¹⁰⁵Zr in the d5/2–s1/2–d3/2–g7/2 shell model with a surface delta force, spin 1/2

¹⁰⁵Zr is modelled as 15 neutrons outside an inert ⁹⁰Zr core, in the finite basis of the orbits 1d5/2, 2s1/2, 1d3/2 and 0g7/2 at ε = 0, 1.2, 2 and 2.2 MeV. They interact only through the surface delta force −4πA δ(Ω₁₂), with all radial integrals set to 1 and A = 0.2 MeV. Bound E, the lowest of the 107 levels with spin I = 1/2.

Bounds are rounded outwards (lower ones down, upper ones up). Gaps come from the printed numbers, and each set of other percentages is rounded to sum to 100%, counting any unlisted rest.

Some diagonal elements of the interaction V, in MeV:
s1/2–s1/2, J = 0: −0.20
s1/2–d3/2, J = 1, 2: 0, −0.16
s1/2–g7/2, J = 3, 4: 0, −0.18
d3/2–d3/2, J = 0, 2: −0.40, −0.08
d3/2–g7/2, J = 2…5: −0.41, 0, −0.13, 0
g7/2–g7/2, J = 0, 2, 4, 6: −0.80, −0.19, −0.09, −0.05
Between J = 0 pairs in d5/2, s1/2, d3/2, g7/2, V ≈ [−0.60, −0.35, −0.49, −0.69; −0.35, −0.20, −0.28, −0.40; −0.49, −0.28, −0.40, −0.57; −0.69, −0.40, −0.57, −0.80].

Average over all determinants of (d5/2)⁶ (s1/2)² (d3/2)⁴ (g7/2)³. Pair counts times means of the unrounded V are 15·(−0.120) for d5/2–d5/2, 12·(−0.100) for d5/2–s1/2, 24·(−0.100) for d5/2–d3/2, 18·(−0.100) for d5/2–g7/2, 1·(−0.200) for s1/2–s1/2, 8·(−0.100) for s1/2–d3/2, 6·(−0.100) for s1/2–g7/2, 6·(−0.133) for d3/2–d3/2, 12·(−0.100) for d3/2–g7/2 and 3·(−0.114) for g7/2–g7/2. With Σε = 17, this centroid, taken without regard to spin, is 5.86.

H is the sum over 105 pairs of V + (ε₁ + ε₂)/14, whose lowest eigenvalues are at least −1.810 (J = 0), −1.133 (J = 2), −0.596 (J = 4) and −0.154 (J = 6). So E ≥ 105·(−1.810) ≥ −190.05. By Sasaki's bound one pair state holds at most (15 − 1)/2 = 7 pairs, so filling the multiplets gives E ≥ 7·(−1.810) + 35·(−1.133) + 63·(−0.596) ≥ −89.88.

Minimizing ⟨H⟩ over two-body density matrices that obey necessary conditions gives a lower bound. Coupled to good angular momentum, the matrix has 94 entries, with ⟨I²⟩ = 3/4. D, Q and G require ⟨O†O⟩ ≥ 0 for O = aa, a†a† and a†a, and T1 and T2 require ⟨O†O + OO†⟩ ≥ 0 for a†a†a† and a†a†a, in blocks labelled by the rank of O. Where a row's optimum clearly violates a block not yet imposed, one is named.
conditions | blocks, largest size | E ≥ | gap | violated eigenvalue | time
D | 7, 8 | −112.18 | 12069% | G(1): −13 | 30 ms
DQ | 14, 8 | −3.20 | 834% | G(1): −0.91 | 40 ms
DG | 15, 13 | 3.54 | 139% | Q(0): −0.23 | 90 ms
DQG | 22, 13 | 3.72 | 121% | T2(3/2): −0.075 | 0.1 s
+T1 | 31, 28 | 3.72 | 121% | T2(3/2): −0.059 | 0.2 s
+T2 | 41, 89 | 3.75 | 118% | – | 3 s
From above, diagonalization (1,651 states, 0.7 s) gives 4.89. So 3.75 ≤ E ≤ 4.89 MeV, with the lower bound from the +T2 row, whose own certificate isn't printed. Gaps to that upper bound are shares of 0.97 MeV, the trial state's gain below the centroid.

In the trial state, the DQG certificate's squares make up its gap of 1.17 MeV (G 96%, Q 4%). Of its 8 G blocks, these matter most. Listed, from unrounded values, are the lowest eigenvalue at the DQ optimum, the MeV lost if the block is dropped, its squares' value in the trial state, and the main transitions in its leading square.
block | eigenvalue | loss | value | transitions
(3) | −0.91 | 0.75 | 0.51 | 36% s1/2→d5/2, 28% d5/2→d5/2, 10% d5/2→s1/2
(1) | −0.91 | 0.65 | 0.10 | 71% d5/2→d5/2, 15% g7/2→d5/2
(5) | −0.47 | 0.31 | 0.22 | 34% g7/2→g7/2, 31% g7/2→d3/2, 18% d3/2→g7/2
(2) | −0.80 | 0.015 | 0.22 | 41% g7/2→d5/2, 21% d3/2→d5/2, 10% g7/2→d3/2
(4) | −0.47 | 0.011 | 0.07 | 49% g7/2→d5/2, 28% d3/2→d5/2, 15% g7/2→s1/2

The orbits' occupations (uncertified), and the number of pairs in the fullest J = 0 state:
optimum | d5/2 | s1/2 | d3/2 | g7/2 | pairs
DQ | 5.20 | 1.53 | 2.79 | 5.49 | 6.76
DQG | 5.85 | 1.86 | 2.87 | 4.43 | 2.16
+T1 | 5.85 | 1.85 | 2.87 | 4.42 | 2.17
+T2 | 5.86 | 1.85 | 2.83 | 4.46 | 2.18
diagonalization | 5.93 | 1.87 | 2.43 | 4.77 | 0.98

With ⟨H⟩ ≤ 4.89 added, the last rung proves that the lowest state has, on average, 4.95 to 6.00 nucleons in d5/2, 0.63 to 2.00 in s1/2, 0.60 to 4.00 in d3/2 and 3.00 to 6.70 in g7/2.